¹³⁹Sn in the f7/2–p3/2–p1/2–h9/2–f5/2 shell model with a surface delta force

¹³⁹Sn is modelled as seven neutrons outside an inert ¹³²Sn core, in the finite basis of the orbits 1f7/2, 2p3/2, 2p1/2, 0h9/2 and 1f5/2 at ε = 0, 0.9, 1.4, 1.6 and 2 MeV. They interact only through the surface delta force −4πA δ(Ω₁₂), with all radial integrals set to 1 and A = 0.2 MeV. Bound the ground-state energy E, the lowest of 151,055 levels.

After allowing for any numerical error, bounds are rounded outwards (lower ones down, upper ones up). Gaps come from the printed numbers.

Some diagonal elements of the interaction V, in MeV:
f7/2–f7/2, J = 0, 2, 4, 6: −0.80, −0.19, −0.09, −0.05
f7/2–p3/2, J = 2…5: −0.41, 0, −0.13, 0
f7/2–p1/2, J = 3, 4: 0, −0.18
p3/2–p3/2, J = 0, 2: −0.40, −0.08
p3/2–p1/2, J = 1, 2: 0, −0.16
p1/2–p1/2, J = 0: −0.20
Between J = 0 pairs in f7/2, p3/2, p1/2, h9/2, f5/2, V ≈ [−0.80, −0.57, −0.40, −0.89, −0.69; −0.57, −0.40, −0.28, −0.63, −0.49; −0.40, −0.28, −0.20, −0.45, −0.35; −0.89, −0.63, −0.45, −1.00, −0.77; −0.69, −0.49, −0.35, −0.77, −0.60].

Average over all determinants of (f7/2)⁷. Pair counts times means of the unrounded V are 21·(−0.114) for f7/2–f7/2. With Σε = 0, this centroid gives E ≤ −2.39.

H is the sum over 21 pairs of V + (ε₁ + ε₂)/6, whose lowest eigenvalues are at least −2.641 (J = 0), −1.791 (J = 2), −1.120 (J = 4) and −0.529 (J = 6). So E ≥ 21·(−2.641) ≥ −55.47. By Sasaki's bound one pair state holds at most (7 − 1)/2 = 3 pairs, so filling the multiplets gives E ≥ 3·(−2.641) + 15·(−1.791) + 3·(−1.120) ≥ −38.15.

Minimizing ⟨H⟩ over two-body density matrices that obey necessary conditions gives a lower bound. Coupled to good angular momentum, the matrix has 241 entries. D, Q and G require ⟨O†O⟩ ≥ 0 for O = aa, a†a† and a†a, and T1 and T2 require ⟨O†O + OO†⟩ ≥ 0 for a†a†a† and a†a†a, in blocks labelled by the rank of O. Where a row's optimum clearly violates a block not yet imposed, one is named.
conditions | blocks, largest size | E ≥ | gap | violated eigenvalue | time
D | 9, 11 | −55.45 | 3021% | G(1): −1.5 | 70 ms
DQ | 18, 11 | −55.45 | 3021% | G(1): −1.5 | 0.2 s
DG | 19, 20 | −5.25 | 68% | T2(9/2): −0.045 | 0.4 s
DQG | 28, 20 | −5.25 | 68% | T2(9/2): −0.045 | 0.4 s
+T1 | 40, 65 | −5.25 | 68% | T2(9/2): −0.045 | 4 s
+T2 | 53, 204 | −5.06 | 57% | – | 70 s
From above, Hartree–Fock (0.2 s) gives −2.44 and diagonalization (151,055 states, 18 s) gives −4.09. So −5.06 ≤ E ≤ −4.09 MeV, with the lower bound from the +T2 row, whose own certificate isn't printed. Gaps to that upper bound are shares of 1.70 MeV, the trial state's gain below the centroid.

In the trial state, the DQG certificate's squares make up its gap of 1.16 MeV (G 88%, D 12%). Of its 10 G blocks, these matter most. Listed, from unrounded values, are the lowest eigenvalue at the DQ optimum, the MeV lost if the block is dropped, its squares' value in the trial state, and the main transitions in its leading square.
block | eigenvalue | loss | value | transitions
(1) | −1.49 | 2.4 | 0.26 | 30% h9/2→f7/2, 21% h9/2→h9/2, 11% f5/2→p3/2
(3) | −1.49 | 1.8 | 0.29 | 18% h9/2→p3/2, 12% h9/2→h9/2, 10% f5/2→p1/2
(5) | −1.49 | 0.75 | 0.19 | 19% f5/2→f5/2, 15% f5/2→h9/2, 14% h9/2→h9/2
(2) | −1.34 | 0.096 | 0.10 | 24% h9/2→f7/2, 14% f5/2→f7/2, 11% p3/2→f7/2
(4) | −1.34 | 0.090 | 0.08 | 21% h9/2→f7/2, 18% f5/2→f7/2, 13% p1/2→f7/2
(6) | −1.24 | 0.041 | 0.06 | 38% h9/2→f7/2, 35% f5/2→f7/2, 13% h9/2→p3/2
(7) | −1.49 | 0.023 | 0.02 | 40% f5/2→h9/2, 30% h9/2→h9/2, 28% h9/2→f5/2

The orbits' occupations (uncertified), and the number of pairs in the fullest J = 0 state, with I the total spin:
optimum | f7/2 | p3/2 | p1/2 | h9/2 | f5/2 | pairs | ⟨I²⟩
DQ | 2.39 | 0.96 | 0.43 | 2.07 | 1.14 | 21.00 | −514.1
DQG | 5.08 | 0.65 | 0.18 | 0.75 | 0.34 | 2.16 | 0.1
+T1 | 5.08 | 0.65 | 0.18 | 0.75 | 0.34 | 2.16 | 0.1
+T2 | 5.02 | 0.70 | 0.19 | 0.76 | 0.33 | 2.19 | 0.5
Hartree–Fock | 6.95 | 0.04 | <0.001 | 0.004 | 0.005 | 0.74 | 16.0
diagonalization | 5.37 | 0.59 | 0.16 | 0.61 | 0.27 | 1.46 | 15.8
The +T2 optimum is still no state, as an odd number of nucleons has ⟨I²⟩ ≥ 3/4.

With ⟨H⟩ ≤ −4.09 added, the last rung proves that the lowest state has, on average, 2.87 to 6.70 nucleons in f7/2, 0.00 to 2.32 in p3/2, 0.00 to 1.19 in p1/2, 0.01 to 2.33 in h9/2 and 0.00 to 1.40 in f5/2. So f7/2 holds at least 0.30 fewer than the 7 of simple filling.